Glauber dynamics of a lattice gas on the breathing kagome lattice

Every site of the breathing kagome lattice (each site has 2 up-triangle bonds and 2 down-triangle bonds) has a particle (●) or none (○). A configuration's weight has a factor 3/2 per up-triangle bond with both ends occupied, 1/4 per down-triangle bond with both ends occupied and 3/2 per particle. At rate 1 each site is redrawn given the rest. Bound the generator's least nonzero decay rate Δ, for all large periodic systems whose sides are multiples of 6 cells.

All bounds and ranges are rounded outwards (lower limits down, upper ones up). The percentage width comes from the printed bounds.

Dobrushin's bound. A one-site difference between two coupled copies heals at rate 1. It spreads to a neighbour no faster than its influence, the total variation by which it changes that neighbour's law. So Δ ≥ 1 − Σ influence. Throughout, outside neighbours are treated as independent, even if shared or adjacent, which only adds cases. A site's law, as one neighbour (the partner) changes, with one row for each value of its odds:
other neighbours | odds ●:○ without the partner | P(●) if the partner is ●, ○ | influence
up-triangle bond:
up-triangle ●, down-triangle ●● | 9:64 | 27/155, 9/73 | 576/11315
up-triangle ●, down-triangle ●○ | 9:16 | 27/59, 9/25 | 144/1475
up-triangle ●, down-triangle ○○ | 9:4 | 27/35, 9/13 | 36/455
up-triangle ○, down-triangle ●● | 3:32 | 9/73, 3/35 | 96/2555
up-triangle ○, down-triangle ●○ | 3:8 | 9/25, 3/11 | 24/275
up-triangle ○, down-triangle ○○ | 3:2 | 9/13, 3/5 | 6/65
down-triangle bond:
up-triangle ●●, down-triangle ● | 27:32 | 27/155, 27/59 | 2592/9145
up-triangle ●●, down-triangle ○ | 27:8 | 27/59, 27/35 | 648/2065
up-triangle ●○, down-triangle ● | 9:16 | 9/73, 9/25 | 432/1825
up-triangle ●○, down-triangle ○ | 9:4 | 9/25, 9/13 | 108/325
up-triangle ○○, down-triangle ● | 3:8 | 3/35, 3/11 | 72/385
up-triangle ○○, down-triangle ○ | 3:2 | 3/11, 3/5 | 18/55
With the largest influences rounded up, 1 − (2·0.0977 + 2·108/325) gives Δ ≥ 0.139.

Pairs. Minus the generator is a sum H of projectors hₓ = 1 − (conditional average over site x), which commute unless adjacent, so H² ≥ H + Σ{h,h′} over bonds. Also {h,h′} ≥ −c(h + h′), with c the two sites' maximal correlation given the rest. The largest distinct values:
bond | their odds without each other | joint weights | c²
up-triangle | 9:16, 9:16 | [[243,288], [288,512]] | 41472²/(531·800·531·800) = 0.00953
down-triangle | 9:4, 9:4 | [[81,144], [144,64]] | 15552²/(225·208·225·208) = 11664/105625
So the largest c on each bond equals the largest influence, and this gains nothing on Dobrushin.

The coefficient of h may depend on the other sites, which h leaves alone. An exact check shows {h,h′} + ah + a′h′ ≥ 0 with these a, listed by the site's odds without its partner, for partner ●, ○:
down-triangle bond: 27:32 → 0.341, 0.276; 27:8 → 0.317, 0.309; 9:16 → 0.34, 0.217; 9:4 → 0.367, 0.293; 3:8 → 0.343, 0.169; 3:2 → 0.406, 0.275
up-triangle bond: 9:64 → 0.042, 0.054; 9:16 → 0.086, 0.107; 9:4 → 0.074, 0.094; 3:32 → 0.031, 0.04; 3:8 → 0.074, 0.095; 3:2 → 0.084, 0.108
Over its bonds, a site's a add up, for example, to 2·0.341 + 2·0.042 = 0.766 amid up-triangle ●●, down-triangle ●●; 0.276 + 0.317 + 2·0.086 = 0.765 amid up-triangle ●●, down-triangle ●○; 2·0.34 + 0.054 + 0.031 = 0.765 amid up-triangle ●○, down-triangle ●●; 0.217 + 0.367 + 0.107 + 0.074 = 0.765 amid up-triangle ●○, down-triangle ●○; 2·0.293 + 0.094 + 0.084 = 0.764 amid up-triangle ●○, down-triangle ○○; 0.169 + 0.406 + 2·0.095 = 0.765 amid up-triangle ○○, down-triangle ●○; 2·0.275 + 2·0.108 = 0.766 amid up-triangle ○○, down-triangle ○○. The largest possible sum is 0.766, so Δ ≥ 0.234.

Clusters. A semidefinite program shares the products in H² among the bonds and the connected sets of k sites, so that each set's Σb{h,h′} + Σah is ≥ 0 for every boundary. Then Δ ≥ 1 − Σa, summed over the sets that contain a site.
k | shapes | boundary cases | Δ ≥ (each a constant) | Δ ≥ (each a depends on the neighbours) | unknowns in the latter | seconds
2 | 2 | 42 | 0.140 | 0.236 | 24 | 0.03
3 | 3 | 206 | 0.509 | 0.519 | 87 | 0.4
4 | 4 | 786 | 0.512 | 0.522 | 168 | 8
Without the positive products of non-neighbours, k = 4 gives 0.520.

Upper bound. Δ ≤ ⟨H²⟩/⟨H⟩ for any test function. Take Σεₓuₓ, with u = 1, 0 on ●, ○ and ε having phases in multiples of π/3 whose differences have mean cosine 1 on up-triangle bonds and −1/2 on down-triangle bonds (averaging over the pattern's symmetric images gives every such bond that mean). With dₓ = hₓuₓ, the ratio is 1 + 2Σ_bonds Re(ε*ε′)⟨dd′⟩/Σ_sites |ε|²⟨d²⟩. Each average lies between its extremes over all boundary conditions of a surrounding patch:
patch | ⟨d²⟩ | ⟨dd′⟩ up-triangle | ⟨dd′⟩ down-triangle | Δ ≤
7 sites (0.01 s) | 0.19 to 0.212 | −0.0183 to −0.015 | 0.051 to 0.064 | 0.618
10 sites (0.01 s) | 0.196 to 0.21 | −0.0181 to −0.0159 | 0.0522 to 0.0634 | 0.600
14 sites (0.03 s) | 0.2 to 0.21 | −0.018 to −0.0164 | 0.0549 to 0.0622 | 0.583
20 sites (0.5 s) | 0.202 to 0.208 | −0.0178 to −0.0169 | 0.0574 to 0.0608 | 0.562
Per cell, the last is 1 + (−6·0.0169 − 3·0.0574)/(3·0.208). So 0.522 ≤ Δ ≤ 0.562, a width of 7.1% of the upper bound.